Barta's bound for the XXZ model on a 16-site fragment of the honeycomb lattice

For 16 spins 1/2, H = Σ (SᵢˣSⱼˣ + SᵢʸSⱼʸ + 0.5 SᵢᶻSⱼᶻ) over 18 bonds: 1–2, 1–5, 2–6, 3–7, 4–5, 4–8, 5–9, 6–10, 7–8, 7–11, 8–12, 9–10, 9–13, 10–14, 12–13, 13–15, 14–16, 15–16. Bound the lowest energy E with total Sᶻ = 0, and the step from E to the lowest energy with Sᶻ = 1.

Bounds are rounded outwards (lower ones down, upper ones up) unless marked “about”, and the stars' minima are rounded down. Errors and the step's range come from the printed bounds.

Rotating the sublattice {1,4,6,7,9,12,14,15} by π about z (Marshall) makes every exchange element −1/2, so E ≥ min Hψ/ψ for any ψ > 0 on the 12,870 configurations with 8 spins down. If a counts antiparallel bonds, ψ = 1 has Hψ/ψ = 2.25 − 0.75a. As a is at most 18 and averages 18×2×8×8/(16×15) = 48/5, −11.25 ≤ E ≤ −4.950.

Take ψ = tᵃ with t = 1.28. Exchanging an antiparallel bond's spins adds −½t^(the change in a) to the diagonal energy. The worst configuration at each a:
a | configurations | down spins of the worst | Hψ/ψ
18 | 2 | {1,4,6,7,9,12,14,15} | −2.25 − ½(6t⁻² + 8t⁻³ + 4t⁻⁴) ≥ −6.734
16 | 14 | {2,3,5,8,10,11,13,14} | −1.75 − ½(t² + 2t⁻¹ + 5t⁻² + 5t⁻³ + 3t⁻⁴) ≥ −6.628
15 | 100 | {2,3,4,9,11,12,14,15} | −1.5 − ½(4 + 4t⁻¹ + 4t⁻² + 2t⁻³ + t⁻⁴) ≥ −6.947
14 | 216 | {1,5,6,7,8,13,14,15} | −1.25 − ½(6 + 6t⁻¹ + 2t⁻²) ≥ −7.205
13 | 652 | {1,3,4,6,11,12,13,14} | −1 − ½(t² + 2t + 3 + 5t⁻¹ + 2t⁻²) ≥ −7.163
12 | 1392 | {1,3,5,6,11,12,13,14} | −0.75 − ½(t³ + 2t + 6 + 2t⁻¹ + t⁻²) ≥ −7.166
11 | 1904 | {1,4,6,7,8,10,14,15} | −0.5 − ½(t⁴ + t³ + 2t + 4 + t⁻¹ + 2t⁻²) ≥ −7.172
10 | 2406 | {2,3,7,8,9,10,13,14} | −0.25 − ½(t⁴ + 2t² + 3t + 1 + 2t⁻¹ + t⁻²) ≥ −6.738
9 | 2312 | {2,7,8,9,10,12,13,14} | −½(t⁴ + 2t³ + t² + t + 3 + t⁻²) ≥ −6.704
8 | 1800 | {1,3,6,7,8,10,12,14} | 0.25 − ½(t⁴ + 2t³ + 2t² + t + 1 + t⁻²) ≥ −6.273
7 | 1252 | {1,3,5,9,10,12,13,14} | 0.5 − ½(4t³ + 3t²) ≥ −6.152
6 | 584 | {1,3,5,7,9,10,11,14} | 0.75 − ½(2t⁴ + 2t³ + 2t²) ≥ −5.670
5 | 172 | {4,5,6,8,9,10,12,13} | 1 − ½(t⁴ + 3t³ + t²) ≥ −4.308
4 | 56 | {1,2,4,5,8,9,12,13} | 1.25 − ½(2t⁴ + t³ + t²) ≥ −3.303
3 | 8 | {1…5,7,8,11} | 1.5 − ½(t⁴ + t³ + t²) ≥ −1.710
So E ≥ −7.205. Raising t worsens the row a = 11, and lowering it a = 14. Numerically, those values of a hold 14% and 14% of the true state's weight.

For comparison, a star of d bonds with Sᶻ = m has its lowest level at −Δ/4 − ½√((d+1)²/4 + (Δ² − 1)m²) if |m| ≤ (d − 1)/2, where Δ = 0.5 is the zz coupling. Its polarized states, at Δd/4, lie higher. H is the sum of the stars of 2 and 3 bonds around {1,4,6,7,9,12,14,15}, with the minima −0.125 − ½√(1.5² − 0.75×0.5²) and −0.125 − 4/4, so E ≥ −6×0.844 − 2×1.125 = −7.314.

The eigenvector certifies −6.29145 ≤ E ≤ −6.29144. Barta's and Rayleigh's bounds, each optimized, with parameters counted after symmetry and errors relative to that upper end:
  tᵃ (1 parameter): −7.195 (14%) and −6.084 (3.3%)
  a factor per bond (10 parameters): −6.923 (10%) and −6.144 (2.3%)
  + pairs at distance 2 (25 parameters, 0.2 s): −6.686 (6.3%) and −6.242 (0.79%)
  + all pairs (51 parameters, 0.7 s): −6.483 (3.0%) and −6.275 (0.26%)
Rayleigh's best t is about 1.405, and at its unrounded value Barta's bound is about −8.2.

With 7 spins down, such functions give [−6.455, −6.218]. So by them alone the step lies between −6.455 + 6.275 = −0.18 and −6.218 + 6.483 = 0.265, which doesn't even show its sign. That sector's eigenvector certifies [−6.23263, −6.23262], and the two eigenvectors narrow the difference to [0.05881, 0.05883].